12 to 76 fermions held together by gravity in two dimensions

N identical fermions move in the two-dimensional continuum at zero total momentum, with H = Σpᵢ²/2m + Σv(rᵢⱼ) over all pairs and v(r) = −1/r. Units are ħ = m = 1. They have four spin states. Bound the bottom E of the spectrum when these hold 3 + 3 + 3 + 3, 4 + 4 + 3 + 3, 7 + 7 + 7 + 6 or 19 + 19 + 19 + 19 particles.

Bounds are rounded outwards (lower ones down, upper ones up), with each boson energy in the summary rounded up. Gaps come from the printed numbers.

Pairs. At zero total momentum H is the sum over pairs of ap² + v with a = 2/N (Hall–Post), so an even pair is above that operator's lowest even level, and an odd pair above its lowest odd one (0 if there is none). Even pairs outnumber odd ones by at most Σ(column − row) over the Young diagram whose columns are the spin populations.
Stars. H is also half the sum, over each choice of a central particle, of the others moving independently around it in ap² + v with a = 1/(N − 1) (Lévy-Leblond). They must fill its levels by Pauli's rule. Let Fₙ be the sum of the lowest n states; labels such as 1p count the levels within a partial wave. A spin state with n particles then contributes [(N − n)Fₙ + nFₙ₋₁]/2.
Upper bounds come from determinants of oscillator orbitals, the lowest being exp(−r²/2s), filled in the order x, y, xx, xy, …. With Q quanta, their internal kinetic energy is (Q + (N − 1))/2s, and their potential energy is a sum of Talmi integrals Iₖ, the means of v in the densities r²ᵏ exp(−r²/2s). As v is concave in r², any tangent α + λr² lies above it, and that solvable problem bounds E from the same side (envelope theory).

N = 3 + 3 + 3 + 3. At a = 1/6 the even and odd levels are −6 and −2/3. The diagram gives 6, so at least 30 of the 66 pairs are odd, and E ≥ 36 × (−6) + 30 × (−2/3) ≥ −236.0. At a = 1/11 the lowest states are at or above −11 (1s) and −11/9 (2s, 1p ×2), so E ≥ 18 F₃ + 6 F₂ = 18 × (−121/9) + 6 × (−110/9) ≥ −315.4. The determinant has Q = 8 and ⟨H⟩ = 9.5/s + 30I₀ + 24I₁ + 12I₂. At s = 0.106, I₀, I₁, … ≈ −3.8495, −1.9248, −1.4436, so ⟨H⟩ ≈ 89.62 − 179.00 and E ≤ −89.3. The tangent at r = 0.995 has α ≈ −1.5075 and λ ≈ 0.50758, so E ≤ 66α + 19√(24λ) ≤ −33.1.

N = 4 + 4 + 3 + 3. At a = 1/7 the even and odd levels are −7 and −7/9. The diagram gives 1, so at least 45 of the 91 pairs are odd, and E ≥ 46 × (−7) + 45 × (−7/9) ≥ −357.0. At a = 1/13 the lowest states are at or above −13 (1s) and −13/9 (2s, 1p ×2), so E ≥ 10 F₄ + 15 F₃ + 3 F₂ = 10 × (−52/3) + 15 × (−143/9) + 3 × (−130/9) ≥ −455.0. The determinant has Q = 12 and ⟨H⟩ = 12.5/s + (2345/64)I₀ + (583/16)I₁ + (251/32)I₂ + (135/16)I₃ + (105/64)I₄. At s = 0.107, I₀, I₁, … ≈ −3.831, −1.916, −1.437, −1.197, −1.048, so ⟨H⟩ ≈ 116.82 − 233.28 and E ≤ −116.4. The tangent at r = 1.06 has α ≈ −1.415 and λ ≈ 0.4198, so E ≤ 91α + 25√(28λ) ≤ −43.0.

N = 7 + 7 + 7 + 6. At a = 2/27 the even and odd levels are −27/2 and −3/2. The diagram gives −39, so at least 195 of the 351 pairs are odd, and E ≥ 156 × (−27/2) + 195 × (−3/2) ≥ −2399. At a = 1/26 the lowest states are at or above −26 (1s), −26/9 (2s, 1p ×2) and −26/25 (3s, 2p ×2), so E ≥ 30 F₇ + 21 F₆ + 3 F₅ = 30 × (−2834/75) + 21 × (−2756/75) + 3 × (−2678/75) ≥ −2013. The determinant has Q = 41 and ⟨H⟩ ≈ 33.5/s − 252.42/√s. At s = 0.0705, ⟨H⟩ ≈ 475.2 − 950.7 and E ≤ −475. The tangent at r = 0.983 has α ≈ −1.526 and λ ≈ 0.5264, so E ≤ 351α + 67√(54λ) ≤ −178.

N = 19 + 19 + 19 + 19. At a = 1/38 the even and odd levels are −38 and −38/9. The diagram gives −570, so at least 1710 of the 2850 pairs are odd, and E ≥ 1140 × (−38) + 1710 × (−38/9) ≥ −50540. At a = 1/75 the lowest states are at or above −75 (1s), −25/3 (2s, 1p ×2), −3 (3s, 2p ×2, 1d ×2), −75/49 (4s, 3p ×2, 2d ×2, 1f ×2) and −25/27 (5s, 4p ×2), so E ≥ 114 F₁₉ + 38 F₁₈ = 114 × (−8095/63) + 38 × (−24110/189) ≥ −19496. The determinant has Q = 240 and ⟨H⟩ ≈ 157.5/s − 1608/√s. At s = 0.0384, ⟨H⟩ ≈ 4102 − 8206 and E ≤ −4104. The tangent at r = 0.928 has α ≈ −1.6164 and λ ≈ 0.62564, so E ≤ 2850α + 315√(152λ) ≤ −1534.

Summary. The first bound puts every pair in the even level. The gap is between the best lower bound and the upper one, relative to the size of the lower bound.
N | no Pauli rule | parity | stars | upper bound | gap
3 + 3 + 3 + 3 | −396.0 | −236.0 | −315.4 | −89.3 | 62% (parity)
4 + 4 + 3 + 3 | −637.0 | −357.0 | −455.0 | −116.4 | 67% (parity)
7 + 7 + 7 + 6 | −4739 | −2399 | −2013 | −475 | 76% (stars)
19 + 19 + 19 + 19 | −108300 | −50540 | −19496 | −4104 | 79% (stars)
Subtracting the energy of a Gaussian state of as many bosons proves that antisymmetry costs at least −236.0 + 311.0 = 75.0 for N = 12, −357.0 + 500.2 = 143.2 for N = 14, −2013 + 3721 = 1708 for N = 27 and −19496 + 85058 = 65562 for N = 76.